Umbrella motion of trifluoroborane

Let x measure the pyramidal distortion at B in trifluoroborane (SMILES FB(F)F), as mass-weighted distance from planarity along a relaxed path, in units of 0.97 √u Å. In cm⁻¹, on the whole line,

H = −17.9 d²/dx² + V, V = 6700x² − 190x⁴ + 30x⁶.

V was fitted to MP2/def2-TZVPP energies for |x| ≤ 1.4 (rms error 0.9 cm⁻¹); the rounded numbers define H. Bound the lowest even and odd levels, E₀ and E₁, and their difference δ. All claims are about this model, not about experiment.

Bounds, including derived ones and any figure marked "at most", are rounded outwards (lower ones down, upper ones up). Widths, ratios and the percentage come from the printed numbers.

V has a single minimum, at x = 0, with harmonic quantum 692.6. A tangent to V as a function of x² is an oscillator that lies under it:

V ≈ −0.201 + 6399.23x² + (0.02 + 30x²)(x² − 3.167)².

Dropping the last term gives E₀ ≥ 338.24, from −0.201 + √(17.9·6399.23). That falls short of the best upper bound below by 2.2% of the zero-point energy, 345.9. The tangent at x² = 3.17 gives E₁ ≥ 1013.37, from −2.010 + 3√(17.9·6399.8).

Bazley and Fox keep part of what was dropped: R² ≥ RPR for any projector P. For that take

V = −20.48 + 6405.6x² + (2 + 30x²)(x² − 3.2)².

Its oscillator has states |n⟩ at −20.48 + 338.615(2n + 1), and R = x² − 3.2 has ⟨n|R|n⟩ = 0.02643(2n + 1) − 3.2 and ⟨n + 2|R|n⟩ = 0.02643√((n + 1)(n + 2)). The rest of V is 2R² + 30(xR)². With P on the first N states of a given parity (in the last square, on x times those), only finitely many levels move. For N = 1, R|0⟩ = −3.174|0⟩ + 0.03738|2⟩ and xR|1⟩ = −0.5074|0⟩ − 0.6993|2⟩ + 0.02105|4⟩, so the even block is

[346.0, 10.4, −0.3; 10.4, 1687.3, −0.4; −0.3, −0.4, 3027.1],

with lowest eigenvalue at least 345.9; the first unmoved even level is 4382. The smaller of the two bounds E₀, and is already above the tangent bound. Upper ends in the table are Ritz values in the same N + 2 states.

N | E₀ | E₁ | δ | width/final δ | time
1 | [345.919, 345.936] | [1037.011, 1037.072] | [691.075, 691.153] | 0.00011 | 9 ms
2 | [345.935242, 345.935255] | [1037.071061, 1037.071131] | [691.13580, 691.13589] | 1.3×10⁻⁷ | 7 ms
3 | [345.935254573, 345.935254606] | [1037.07112978, 1037.07113003] | [691.13587, 691.13588] | 1.4×10⁻⁸ | 10 ms
4 | [345.935254605, 345.935254606] | [1037.07113002, 1037.07113003] | [691.13587, 691.13588] | 1.4×10⁻⁸ | 8 ms

The two brackets separate at N = 1. At N = 2 the lower bound on E₀ is off by at most 1.3×10⁻⁵ and the upper one by at most 4.0×10⁻⁷. The last row also gives E₂ in [1726.7650, 1726.7651] and E₃ in [2415.0723, 2415.0724]. So the fundamental of trifluoroborane is 0.9979 times the harmonic one, and the next spacing, in [689.69386, 689.69397], is provably smaller than δ.

With the same V and other masses, and R chosen afresh for each:

change | kinetic coefficient | N | E₀ | δ | lower end/691.13587
half the mass | 35.8 | 4 | [489.013, 489.014] | [976.57, 976.58] | 1.41
a quarter of the mass | 71.6 | 4 | [691.150, 691.151] | [1379.4, 1379.5] | 2.00

Gaps and ratios use the printed bounds unless stated. Intermediate decimals and uncertified values are each rounded from full precision. The final bounds are the row N = 4, and the worked block is the row N = 1.